Where are the electrons of W¹⁴⁺?

The tungsten ion W¹⁴⁺ has 60 electrons and a fixed nucleus, with H = Σᵢ(−½∇ᵢ² − 74/rᵢ) + W (continuum, nonrelativistic, atomic units), where W sums 1/rᵢⱼ over 1770 pairs. Let n count the electrons within R of the nucleus. Bound ⟨n⟩ in an exact ground state, of energy E, for R = 0.027, 0.096, 0.27, 0.53 and 0.99 bohr.

Bounds are rounded outwards (lower ones down, upper ones up). The gap and percentages come from the printed numbers.

The Hartree–Fock determinant [Kr] 4d¹⁰ 4f¹⁴ ¹S gives E ≤ −15223. So for any number t, a lower bound L on H + tn gives, in the ground state, t⟨n⟩ ≥ L − E ≥ L + 15223. Smearing the 60 electrons to Gaussians of width s lowers their repulsion, and their difference from a screening charge (charges q shaped like exp(−r²/a²)) has a positive Coulomb energy. Dropping that square gives Onsager's inequality W ≥ Σᵢu(rᵢ) − D, with u(r) = maxₛ[Σq erf(r/√(a² + s²))/r − 1/(√(2π)s)] and D = ΣΣqq′/√(π(a² + a′²)). That leaves independent electrons, whose lowest levels we add up. At t = 0, (q, a) = (1.8, 0.02), (6.1, 0.059), (16.2, 0.15), (35.5, 0.43) gives D ≤ 5446.96 (the unrounded sum of self-energies near 64.6, 252, 698, 1169 and cross terms near 199, 217, 168, 692, 563, 1425). At a few radii, with one term for each Gaussian and the smeared electron's self-energy last, adding the terms as rounded:

r | best s | u(r) | screened charge 74 − ru
0.01 | 0.014 | 79 + 112 + 121 + 93 − 28 = 377 | 70.2
0.02 | 0.016 | 66 + 109 + 120 + 93 − 25 = 363 | 66.7
0.05 | 0.025 | 35.0 + 89.1 + 116.0 + 92.6 − 16.0 = 316.7 | 58.2
0.1 | 0.039 | 18.0 + 58.2 + 103.4 + 91.1 − 10.2 = 260.5 | 48.0
0.2 | 0.066 | 9.0 + 30.5 + 74.2 + 86.0 − 6.0 = 193.7 | 35.3
0.5 | 0.14 | 3.60 + 12.20 + 32.38 + 62.63 − 2.85 = 107.96 | 20.0
1 | 0.35 | 1.80 + 6.10 + 16.20 + 35.12 − 1.14 = 58.08 | 15.9

Lower bounds on the filled levels of −½∇² − 74/r + u are 1s² −2376.47, 2s² −403.25, 2p⁶ −388.52, 3s² −101.28, 3p⁶ −94.15, 3d¹⁰ −80.49, 4s² −29.14, 4p⁶ −26.07, 4d¹⁰ −20.35, 4f¹⁴ −12.71, so E ≥ −10059.06 − 5446.96 ≥ −15507. That gap, 284 or 1.9% of the upper bound's size, gets divided by t, so t can't be small, while a large t distorts the atom.

The term tn is a barrier of radius R for t > 0, which bounds the count from below, and a well for t < 0, which bounds it from above. The screening is refitted each time. The table has the best t tried from a round series, and, if that gives information, a smaller and a larger one.

R | t | L | count
0.027 | 700 | −14210 | ≥ 1.4
0.027 | 1500 | −12942 | ≥ 1.5
0.027 | 3000 | −11368 | ≥ 1.2
0.027 | −500 | −16541 | ≤ 2.7
0.027 | −1000 | −17680 | ≤ 2.5
0.027 | −2000 | −20392 | ≤ 2.6
0.096 | 100 | −14542 | ≥ 6.8
0.096 | 200 | −13664 | ≥ 7.7
0.096 | 500 | −11701 | ≥ 7.0
0.096 | −100 | −16566 | ≤ 13.5
0.096 | −200 | −17740 | ≤ 12.6
0.096 | −500 | −22075 | ≤ 13.8
0.27 | 30 | −14686 | ≥ 17.9
0.27 | 70 | −13683 | ≥ 22.0
0.27 | 150 | −12202 | ≥ 20.1
0.27 | −30 | −16392 | ≤ 39.0
0.27 | −70 | −17726 | ≤ 35.8
0.27 | −150 | −20943 | ≤ 38.2
0.53 | 20 | −14657 | ≥ 28.3
0.53 | 50 | −13654 | ≥ 31.3
0.53 | 100 | −12196 | ≥ 30.2
0.53 | −50 | −18206 | ≤ 59.7
0.53 | −100 | −21116 | ≤ 59.0
0.53 | −200 | −27038 | ≤ 59.1
0.99 | 15 | −14686 | ≥ 35.8
0.99 | 30 | −13994 | ≥ 40.9
0.99 | 70 | −12678 | ≥ 36.3
0.99 | −700 | −57490 | ≤ 60.4 (no information)

For the barrier of height 70 and radius 0.27, (q, a) = (1.9, 0.021), (6.6, 0.062), (11.7, 0.16), (39.4, 0.47) gives D ≤ 4733.42 and, per electron, the lower bounds 1s² −2337.62, 2s² −359.42, 2p⁶ −345.75, 3s² −69.87, 3p⁶ −61.14, 3d¹⁰ −43.61, 4s² −25.20, 4p⁶ −22.26, 4d¹⁰ −17.03, 4f¹⁴ −13.09, so H + tn ≥ −8948.78 − 4733.42 ≥ −13683. Hence ⟨n⟩ ≥ (−13683 + 15223)/70 ≥ 22.0. Keeping the screening of t = 0 would give only 20.6.

For the well of depth 70 and radius 0.27, (q, a) = (1.6, 0.019), (5.9, 0.056), (27.1, 0.17), (25.1, 0.39) gives D ≤ 6488.06 and, per electron, the lower bounds 1s² −2414.04, 2s² −442.44, 2p⁶ −427.18, 3s² −137.22, 3p⁶ −131.28, 3d¹⁰ −119.68, 4s² −27.99, 4p⁶ −24.92, 4f¹⁴ −21.37, 4d¹⁰ −19.83, so H + tn ≥ −11237.94 − 6488.06 ≥ −17726. Hence ⟨n⟩ ≤ (−17726 + 15223)/(−70) ≤ 35.8. Keeping the screening of t = 0 would give only 37.8.

Taking the best rows, and that the count lies between 0 and 60:

R | subshells with ⟨r⟩ < R | determinant's count | certified count | enclosed charge 74 − ⟨n⟩
0.027 | 1s | 2.0 | 1.5 to 2.5 | 71.5 to 72.5
0.096 | 1s 2s 2p | 10.0 | 7.7 to 12.6 | 61.4 to 66.3
0.27 | 1s 2s 2p 3s 3p 3d | 27.9 | 22.0 to 35.8 | 38.2 to 52.0
0.53 | 1s 2s 2p 3s 3p 3d 4s 4p 4d | 46.2 | 31.3 to 59.0 | 15.0 to 42.7
0.99 | 1s 2s 2p 3s 3p 3d 4s 4p 4d 4f | 59.0 | 40.9 to 60.0 | 14.0 to 33.1

The intervals span 50%, 49%, 49%, 60% and 32% of the determinant's counts. On average at most 19.1 electrons lie beyond 0.99 bohr.